Onsager's lower bound for Lr²⁰⁺

The lawrencium ion Lr²⁰⁺ has 83 electrons and a fixed nucleus, with H = Σᵢ(−½∇ᵢ² − 103/rᵢ) + W (continuum, nonrelativistic, atomic units), where W sums 1/rᵢⱼ over 3403 pairs. Bound its lowest energy E by replacing W with a one-electron potential.

Bounds are rounded outwards (lower ones down, upper ones up). Gaps and percentages come from the printed numbers.

The Hartree–Fock determinant [Xe] 4f¹⁴ 5d¹⁰ 5f⁵ ⁶H° gives E ≤ −33426. Its repulsion, 11106, is a spherical Hartree energy of 11609 less X = 503 for exchange and self-interaction. Dropping W leaves hydrogenic shells with 2, 8, 18, 32 and 23 electrons, so E ≥ −103²(2/2 + 8/8 + 18/18 + 32/32 + 23/50) ≥ −47317.

Smear each electron into a unit cloud ∝ exp(−|x − xᵢ|²/s²). By Newton's theorem two clouds repel by at most 1/rᵢⱼ, and the 83 clouds minus any screening charge σ have positive Coulomb energy, a square that we drop. If σ is a sum of Gaussians with charges q and radii a,

W ≥ Σᵢu(rᵢ) − D,  u(r) = Σq erf(r/√(a² + s²))/r − 1/(√(2π)s),  D = ΣΣqq′/√(π(a² + a′²)).

The electrons are now independent, so E is at least the sum of the 83 lowest levels of −½∇² − 103/r + u, less D. One Gaussian, with q = 67.2, a = 0.18 and s = 0.048, makes u = 67.2 erf(r/√0.034704)/r − 1/(0.048√(2π)) and D = 67.2²/(0.18√(2π)) ≤ 10008.67. Sturm counts bound the levels from below, per electron: 1s² −4906.89, 2s² −942.22, 2p⁶ −938.10, 3s² −256.35, 3p⁶ −249.17, 3d¹⁰ −233.74, 4s² −92.83, 4p⁶ −87.46, 4d¹⁰ −75.88, 4f¹⁴ −56.05, 5s² −52.92, 5p⁶ −50.58, 5d¹⁰ −45.85, 5f⁵ −38.53, so E ≥ −24986.33 − 10008.67 ≥ −34995.

Mean radii run from 0.015 to 0.74, so let each electron take, at each r, the allowed s that makes u largest. Each row refits the parameters (the first four rows start from the later ones), and its gap is measured from −33426.

Gaussians in σ | total charge | allowed widths | E ≥ | gap | gap/X | seconds
1 | 67.2 | 0.048 | −34995 | 1569 | 3.12 | 1
5 | 83.03 | 0.038 | −34420 | 994 | 1.98 | 1
4 | 83.3 | 0.023, 0.076 | −34087 | 661 | 1.31 | 2
5 | 82.9 | 0.017, 0.041, 0.1 | −34003 | 577 | 1.15 | 2
1 | 66.1 | all | −34719 | 1293 | 2.57 | 1
2 | 76.9 | all | −34009 | 583 | 1.16 | 1
3 | 81.6 | all | −33928 | 502 | 0.998 | 3
4 | 82.7 | all | −33914 | 488 | 0.970 | 4
5 | 82.9 | all | −33912 | 486 | 0.966 | 4

Of the first row's gap, more Gaussians alone remove 37%, free widths alone 18%, and both 69%.

With the single width 0.038, (q, a) = (0.83, 0.037), (4.1, 0.047), (13.6, 0.084), (33, 0.21), (31.5, 0.54) gives D ≤ 11012.79 and, per electron, the lower bounds 1s² −4818.82, 2s² −886.66, 2p⁶ −874.13, 3s² −246.61, 3p⁶ −236.33, 3d¹⁰ −213.13, 4s² −83.15, 4p⁶ −77.74, 4d¹⁰ −66.49, 4f¹⁴ −49.96, 5s² −37.30, 5p⁶ −34.95, 5d¹⁰ −30.42, 5f⁵ −24.61, so E ≥ −23406.87 − 11012.79 ≥ −34420.

The last row's (q, a) = (1.6, 0.014), (4.9, 0.037), (13.9, 0.088), (32.7, 0.22), (29.8, 0.54) gives D ≤ 11499.96 (the unrounded sum of self-energies near 72.9, 259, 876, 1939, 656 and cross terms near 224, 282, 268, 99.6, 805, 810, 304, 2165, 854, 1886). At a few radii, with one term for each Gaussian and the smeared electron's self-energy last, adding the terms as rounded:

r | best s | u(r) | screened charge 103 − ru
0.01 | 0.010 | 94 + 141 + 176 + 167 + 62 − 40 = 600 | 97.0
0.03 | 0.016 | 51 + 116 + 169 + 166 + 62 − 25 = 539 | 86.8
0.1 | 0.034 | 16.0 + 48.8 + 120.4 + 155.2 + 61.4 − 11.7 = 390.1 | 64.0
0.3 | 0.082 | 5.3 + 16.3 + 46.3 + 101.3 + 55.9 − 4.9 = 220.2 | 36.9
1 | 0.32 | 1.60 + 4.90 + 13.90 + 32.69 + 29.08 − 1.25 = 80.92 | 22.1

Its lowest levels, beside those of the bare nucleus:

subshell | electrons | −103²/2n² | level ≥ | running sum
1s | 2 | −5305 | −4718.17 | −9436.34
2s | 2 | −1326 | −856.91 | −11150.16
2p | 6 | −1326 | −834.78 | −16158.84
3s | 2 | −589 | −238.73 | −16636.30
3p | 6 | −589 | −227.19 | −17999.44
3d | 10 | −589 | −205.04 | −20049.84
4s | 2 | −332 | −76.97 | −20203.78
4p | 6 | −332 | −71.32 | −20631.70
4d | 10 | −332 | −60.56 | −21237.30
4f | 14 | −332 | −45.46 | −21873.74
5s | 2 | −212 | −29.87 | −21933.48
5p | 6 | −212 | −27.41 | −22097.94
5d | 10 | −212 | −22.88 | −22326.74
5f | 5 | −212 | −17.06 | −22412.04

So E ≥ −22412.04 − 11499.96 ≥ −33912, and the gap of 486 is 1.5% of the upper bound's size and 4.4% of the repulsion. Deleting each Gaussian in turn, without refitting, costs 70, 320, 1205, 2478 and 720.

Evaluating each step in the determinant splits the gap (uncertified):

source | first row | last row
smearing | 649 | 211
square: clouds about their spherical mean | 374 | 270
square: that mean minus σ | 466 | 2
the rest: orbital relaxation, mesh and rounding | 80 | 3

The hole energy, u minus the potential of σ, stands in for exchange. Per electron:

orbital | ⟨r⟩ | s there | exchange | hole energy | ratio
1s | 0.015 | 0.012 | −36.4 | −55.3 | 1.5
2s | 0.061 | 0.025 | −15.4 | −26.7 | 1.7
2p | 0.051 | 0.022 | −15.3 | −29.6 | 1.9
3s | 0.15 | 0.047 | −8.07 | −14.6 | 1.8
3p | 0.14 | 0.044 | −7.94 | −15.4 | 1.9
3d | 0.12 | 0.039 | −7.82 | −16.3 | 2.1
4s | 0.31 | 0.084 | −4.43 | −8.08 | 1.8
4p | 0.31 | 0.084 | −4.27 | −8.24 | 1.9
4d | 0.30 | 0.082 | −4.02 | −8.33 | 2.1
4f | 0.28 | 0.077 | −3.64 | −8.36 | 2.3
5s | 0.62 | 0.18 | −2.14 | −4.08 | 1.9
5p | 0.63 | 0.18 | −1.99 | −4.01 | 2.0
5d | 0.67 | 0.20 | −1.68 | −3.79 | 2.3
5f | 0.74 | 0.22 | −1.43 | −3.33 | 2.3

Summed over the determinant's electrons, hole energies overshoot exchange by 38, 108, 143, 140 and 47 in shells n = 1, 2, 3, 4 and 5. The gap is 30 times the 5f orbital's binding energy, 16.2, far too coarse for ionization energies.